Model of an ion on a combination sideband and a blue sideband with a Stark term: second level of a sector

A doublet (σz = ±1, σ₊ = σ₋† = |↑⟩⟨↓|) couples to untruncated oscillators a and b. In units of a's quantum,
H = a†a + b†b + 0.5σz − 0.25σz a†a + 0.1(abσ₊ + a†b†σ₋) + (a†σ₊ + aσ₋).
Enclose the second-lowest eigenvalue E among the states that H connects to |0,0,↓⟩ (no quanta in a, none in b).

Bounds are rounded outwards (lower ones down, upper ones up). Gaps come from the printed numbers.

abσ₊ annihilates |0,0,↓⟩, and a†σ₊ and a†b†σ₋ alternately generate |0,0,↓⟩, |1,0,↑⟩, |2,1,↓⟩, |3,1,↑⟩, |4,2,↓⟩, …. In this chain d(n) = ⟨n|H|n⟩ and β(n) = ⟨n−1|H|n⟩², counting sites from 0.
|2j,j,↓⟩: d(2j) = 2j + j − 0.5 + 0.25(2j) = 3.5j − 0.5, β(2j) = 0.01j(2j).
|2j+1,j,↑⟩: d(2j+1) = (2j+1) + j + 0.5 − 0.25(2j+1) = 2.5j + 1.25, β(2j+1) = 2j+1.
Thus d = −0.5, 1.25, 3, 3.75, 6.5, 6.25, 10, 8.75, … and β = 0, 1, 0.02, 3, 0.08, 5, 0.18, 7, ….

For any weight q > 0, a link can lower the energy by at most qψ(n)² + (β/q)ψ(n−1)², by a completed square. So H ≥ diag R, with R(n) = d(n) − q(n) − β(n+1)/q(n+1) and q(0) = 0. For the tail, q(2j) = 0.625(2j) and q(2j+1) = 0.625(2j+1) give
R(2j) = 3.5j − 0.5 − 0.625(2j) − 1.6 = 2.25j − 2.1,
R(2j+1) = 2.5j + 1.25 − 0.625(2j+1) − 0.016(j+1) = 1.234j + 0.609.
Beyond site 5, R(n) ≥ R(7) = 4.311 ≥ x = 1.534, so there the pivots of H − x, eliminated inwards by p(n) = d(n) − x − β(n+1)/p(n+1), are at least q(n). From q(6) = 3.75, rounding down:
p(5): 4.716 − 0.18/3.75 → 4.668
p(4): 4.966 − 5/4.668 → 3.894
p(3): 2.216 − 0.08/3.894 → 2.195
p(2): 1.466 − 3/2.195 → 0.099
p(1): −0.284 − 0.02/0.099 → −0.487
p(0): −2.034 + 1/0.487 → 0.019
With one negative pivot, Sylvester's law of inertia allows at most one level below x, so E ≥ 1.534.

Cutting the chain after site 5 can only raise each level (Ritz). At x = 1.536, rounding up:
p(5): 4.714 → 4.714
p(4): 4.964 − 5/4.714 → 3.904
p(3): 2.214 − 0.08/3.904 → 2.194
p(2): 1.464 − 3/2.194 → 0.097
p(1): −0.286 − 0.02/0.097 → −0.492
p(0): −2.036 + 1/0.492 → −0.003
Two are negative, so E < 1.536.

Likewise, with more digits and enough sites to converge, for levels 1 to 3:
level | uncoupled | lower | upper
1 | −0.5 | −0.9549 | −0.9548
2 | 1.25 | 1.5354 | 1.5355
3 | 3 | 1.7617 | 1.7618
Levels 2 and 3 stay at least 0.226 apart.

Levels 1 to 3 have the mean spacing D ≈ 1.36. Each row is a separate certificate, whose pivots keep more digits than the worked ones.
last site kept | lower (pivots) | upper (chain cut there) | gap/D | time
1 | 0.15 (tail) | 1.71 | 1.1 | 4 ms
2 | 1.35 | 1.70 | 0.26 | 4 ms
3 | 1.5322 | 1.5412 | 0.0066 | 3 ms
4 | 1.5345 | 1.5368 | 0.0017 | 4 ms
6 | 1.5354677 | 1.5354695 | 1.3e-6 | 5 ms
7 | 1.5354685052 | 1.5354685147 | 7.0e-9 | 4 ms
(tail): set by the least R further out.

The uncertified eigenvector's largest weights are 45% on |2,1,↓⟩, 28% on |3,1,↑⟩ and 21% on |1,0,↑⟩, with ⟨a†a⟩ ≈ 1.97, ⟨b†b⟩ ≈ 0.737 and ⟨σz⟩ ≈ −0.010.